Model of an ion on its second red and first blue sidebands: which of two sectors lies lower

A doublet (σz = ±1, σ₊ = σ₋† = |↑⟩⟨↓|) couples to an untruncated oscillator a. In units of a's quantum,
H = a†a + 0.1σz + 0.6(a²σ₊ + a†²σ₋) + 0.6(a†σ₊ + aσ₋).
E₁ is the lowest energy among the states that H connects to |0,↓⟩ (no quanta), and E₂ the same for |0,↑⟩. Enclose E₂ − E₁.

Bounds are rounded outwards (lower ones down, upper ones up), and pivots are rounded down. Gaps come from the printed numbers.

First sector. a²σ₊ annihilates |0,↓⟩, and a†σ₊ and a†²σ₋ alternately generate |0,↓⟩, |1,↑⟩, |3,↓⟩, |4,↑⟩, |6,↓⟩, …. In this chain d(n) = ⟨n|H|n⟩ and β(n) = ⟨n−1|H|n⟩², counting sites from 0.
|3j,↓⟩: d(2j) = 3j − 0.1, β(2j) = 0.36(3j)(3j−1).
|3j+1,↑⟩: d(2j+1) = (3j+1) + 0.1 = 3j + 1.1, β(2j+1) = 0.36(3j+1).
Thus d = −0.1, 1.1, 2.9, 4.1, 5.9, 7.1, 8.9, 10.1, … and β = 0, 0.36, 2.16, 1.44, 10.8, 2.52, 25.92, 3.6, ….

Second sector. aσ₋ annihilates |0,↑⟩, and a†²σ₋ and a†σ₊ alternately generate |0,↑⟩, |2,↓⟩, |3,↑⟩, |5,↓⟩, |6,↑⟩, ….
|3j,↑⟩: d(2j) = 3j + 0.1, β(2j) = 0.36(3j).
|3j+2,↓⟩: d(2j+1) = (3j+2) − 0.1 = 3j + 1.9, β(2j+1) = 0.36(3j+2)(3j+1).
Thus d = 0.1, 1.9, 3.1, 4.9, 6.1, 7.9, 9.1, 10.9, … and β = 0, 0.72, 1.08, 7.2, 2.16, 20.16, 3.24, 39.6, ….

In the first sector, ψ = (50, −34, 17, −7, 4) has Σψ² = 4010 and Σdψ² = −250 + 1271.6 + 838.1 + 200.9 + 94.4 = 2155, and the links subtract 2(1700√0.36 + 578√2.16 + 119√1.44 + 28√10.8) ≥ 4208.6, so ⟨H⟩ ≤ (2155 − 4208.6)/4010 ≤ −0.512. For any weight q > 0, a link can lower the energy by at most qψ(n)² + (β/q)ψ(n−1)², by a completed square. So H ≥ diag R, with R(n) = d(n) − q(n) − β(n+1)/q(n+1) and q(0) = 0. In the second sector, q(2j) = 0.5(3j) and q(2j+1) = 0.9(3j+2) give
R(2j) = 3j + 0.1 − 0.5(3j) − 0.4(3j+1) = 0.3j − 0.3,
R(2j+1) = 3j + 1.9 − 0.9(3j+2) − 0.72 = 0.3j − 0.62.
Beyond site 5, R(n) ≥ R(7) = 0.28 ≥ x = −0.335, so there the pivots of H − x, eliminated inwards by p(n) = d(n) − x − β(n+1)/p(n+1), are at least q(n). From q(6) = 4.5, rounding down:
p(5): 8.235 − 3.24/4.5 → 7.515
p(4): 6.435 − 20.16/7.515 → 3.752
p(3): 5.235 − 2.16/3.752 → 4.659
p(2): 3.435 − 7.2/4.659 → 1.889
p(1): 2.235 − 1.08/1.889 → 1.663
p(0): 0.435 − 0.72/1.663 → 0.002
All are positive, so E₂ ≥ −0.335 > −0.512 ≥ E₁.

Conversely, for E₂, ψ = (50, −26, 14, −8, 3, −2) has Σψ² = 3449 and Σdψ² = 250 + 1284.4 + 607.6 + 313.6 + 54.9 + 31.6 = 2542.1, and the links subtract 2(1300√0.72 + 364√1.08 + 112√7.2 + 24√2.16 + 6√20.16) ≥ 3688.2, so ⟨H⟩ ≤ (2542.1 − 3688.2)/3449 ≤ −0.332. For E₁, q(2j) = 0.9(3j) and q(2j+1) = 0.5(3j+1) give
R(2j) = 3j − 0.1 − 0.9(3j) − 0.72 = 0.3j − 0.82,
R(2j+1) = 3j + 1.1 − 0.5(3j+1) − 0.4(3j+2) = 0.3j − 0.2.
Beyond site 4, R(n) ≥ R(6) = 0.08 ≥ x = −0.517, and from q(5) = 3.5:
p(4): 6.417 − 2.52/3.5 → 5.697
p(3): 4.617 − 10.8/5.697 → 2.721
p(2): 3.417 − 1.44/2.721 → 2.887
p(1): 1.617 − 2.16/2.887 → 0.868
p(0): 0.417 − 0.36/0.868 → 0.002
Hence 0.177 ≤ E₂ − E₁ ≤ −0.332 + 0.517 = 0.185.

With more digits, and the two gaps' sum relative to the splitting of about 0.181:
last site kept | E₁ | E₂ | both gaps/splitting | decided | time
1 | [−0.54, −0.34] | [−0.37, −0.23] | 1.9 | no | 7 ms
2 | [−0.532, −0.481] | [−0.337, −0.285] | 0.57 | yes | 7 ms
4 | [−0.5154, −0.5124] | [−0.3338, −0.3291] | 0.043 | yes | 7 ms
6 | [−0.51450, −0.51438] | [−0.33329, −0.33305] | 0.0020 | yes | 7 ms
8 | [−0.5144675, −0.5144642] | [−0.3332597, −0.3332515] | 6.4e-5 | yes | 7 ms
So 0.181204 ≤ E₂ − E₁ ≤ 0.181216 from the last row, against 0.2 without the coupling. The last row's upper states have ⟨a†a⟩ ≈ 0.606 and ⟨σz⟩ ≈ −0.386, against ⟨a†a⟩ ≈ 0.674 and ⟨σz⟩ ≈ 0.580 (uncertified).

With the couplings scaled by λ:
λ | E₂ − E₁
0.25 | [0.194, 0.195]
0.5 | [0.181, 0.182]
0.75 | [0.175, 0.176]
1 | [0.181, 0.182]
1.25 | [0.134, 0.135]
1.5 | [0.0000380, 0.0000381]